Barta bounds for the 3dπ level of FB¹³⁺ at R = 0.4

An electron in ℝ³ has H = −½Δ − 9/r_A − 5/r_B in atomic units, with A and B fixed 0.4 apart. With ξ = (r_A+r_B)/0.4 and η = (r_B−r_A)/0.4, 3dπ is ρe^(iφ)f(ξ)g(η), in cylindrical ρ and φ, where f has no node and g has one node. We enclose its energy E without any integral.

Bounds are rounded outwards (lower ones down, upper ones up). Gaps come from the printed bounds.

For E = −(25/2)p², 2r_Ar_B(H−E) acts on fg as the sum of
X = −(ξ²−1)∂² − 4ξ∂ + p²(ξ²−1) − 5.6ξ and Y = −(1−η²)∂² + 4η∂ + p²(1−η²) − 1.6η.
X's lowest eigenvalue α and Y's second β grow with p and cancel at 3dπ, so α + β ≥ 0 at some p proves E ≥ −(25/2)p². Barta's inequality, applied between the nodes, keeps them within the ranges of Xf/f and Yg/g for trial functions with the right numbers of nodes. These ratios have poles unless Xf and Yg vanish at the nodes.

From below, take p = 0.95, t = (ξ−1)/(ξ+1) in [0,1), and f = (ξ+1)^(0.95) e^(−0.95ξ)h(t). Then Xf/f has the term (1.9×2.95 − 5.6)ξ ≥ 0.005, and the rest is −3.705 − 1.8525t − [t(1−t)²h″ + (2 − 3.9t − 1.9t²)h′]/h. Put h = exp(∫v dt) with v = 0.33. That makes the rest
−4.365 − 0.6744t + 0.8448t² − 0.1089t³,
whose turning and end values are −4.3650 at t = 0, −4.5075 at 0.44 and −4.3035 at 1. Adding the ξ term's 0.005, α ≥ −4.503.
Put g = (η−0.14)exp(∫v dη) with v = ℓ + (η−0.14)(0.12 − 0.01η), where ℓ ≈ 0.2856 has the least degree that makes Yg vanish at 0.14. Then Yg/g = 0.9025 − 1.6η − 0.9025η² − (1−η²)(0.1937 + 0.0453η + 0.0094η² − 0.0024η³ + 0.0001η⁴) + 4η(0.2688 + 0.1214η − 0.01η²) − (−3.8400 − 0.5912η − 0.24η² + 0.02η³), the last bracket coming from differentiating the factor (η−0.14). That is
4.5488 + 0.0211η + 0.0074η² − 0.0123η³ + 0.0093η⁴ − 0.0024η⁵ + 0.0001η⁶,
whose turning and end values are 4.5592 at η = −1, 4.5423 at −0.49 and 4.5720 at 1. So β ≥ 4.542, α + β ≥ 0.039, and E ≥ −(25/2)(0.95)² ≥ −11.29. Here and below, coefficients are shown rounded, but each step and value uses the exact ones.

From above, take p = 0.93, and f = (ξ+1)^(1.01) e^(−0.93ξ)h(t). Then Xf/f has the term (1.86×3.01 − 5.6)ξ ≤ −0.0014, and the rest is −3.899 − 2.030t − [t(1−t)²h″ + (2 − 3.7t − 2.02t²)h′]/h. Put h = exp(∫v dt) with v = 0.36. That makes the rest
−4.619 − 0.828t + 0.986t² − 0.130t³,
whose turning and end values are −4.619 at t = 0, −4.803 at 0.46 and −4.590 at 1. Adding the ξ term's −0.0014, α ≤ −4.59.
Put g = (η−0.14)exp(∫v dη) with v = ℓ + (η−0.14)(0.11 − 0.01η), where ℓ ≈ 0.286 has the least degree that makes Yg vanish at 0.14. Then Yg/g = 0.865 − 1.6η − 0.865η² − (1−η²)(0.184 + 0.040η + 0.007η² − 0.002η³ + 0.0001η⁴) + 4η(0.270 + 0.111η − 0.01η²) − (−3.860 − 0.591η − 0.22η² + 0.02η³)
= 4.540 + 0.032η − 0.022η² − 0.018η³ + 0.007η⁴ − 0.002η⁵ + 0.0001η⁶,
whose turning and end values are 4.514 at η = −1, 4.513 at −0.90, 4.549 at 0.49 and 4.538 at 1. So β ≤ 4.55, α + β ≤ −0.04, and E ≤ −(25/2)(0.93)² ≤ −10.81.

At p = 0.95, α's floor −4.503 becomes −5.56 without the coefficient 0.33. At p = 0.95, β's floor 4.542 becomes 3.92 with the node 0.14 at 0.09, 4.00 with the node 0.14 at 0.19, 4.01 without the coefficient 0.12 and 4.513 without the coefficient −0.01. Without (ξ+1)^(0.95), Xf/f would fall like −1.8ξ and give no bound.

Tuning p, the nodes and the polynomials in the two exponents, of the listed degrees in t and η, gives these bounds on E. It starts from a fit to the finite-difference results below. The slack is how far the floors lie under α and β at the true p.
degrees | lower | upper | gap/(−E) | slack under α, β | time
0, 1 | −13.5 | −9.1 | 39% | 1, 0.5 | 20 ms
0, 2 | −12.6 | −9.5 | 28% | 1, 0.02 | 40 ms
1, 3 | −11.20 | −10.93 | 2.4% | 0.02, 0.0006 | 50 ms
1, 4 | −11.20 | −10.93 | 2.4% | 0.02, 0.0001 | 60 ms
2, 5 | −11.1761 | −11.1682 | 0.071% | 0.003, 2×10⁻⁶ | 70 ms
3, 7 | −11.17208 | −11.17135 | 0.0065% | 8×10⁻⁵, <10⁻⁶ | 70 ms
4, 9 | −11.171981 | −11.171945 | 0.00032% | 1×10⁻⁵, <10⁻⁶ | 90 ms

Finite differences, uncertified, give E ≈ −11.1720 and α = −β ≈ −4.548, with g vanishing at η ≈ 0.139.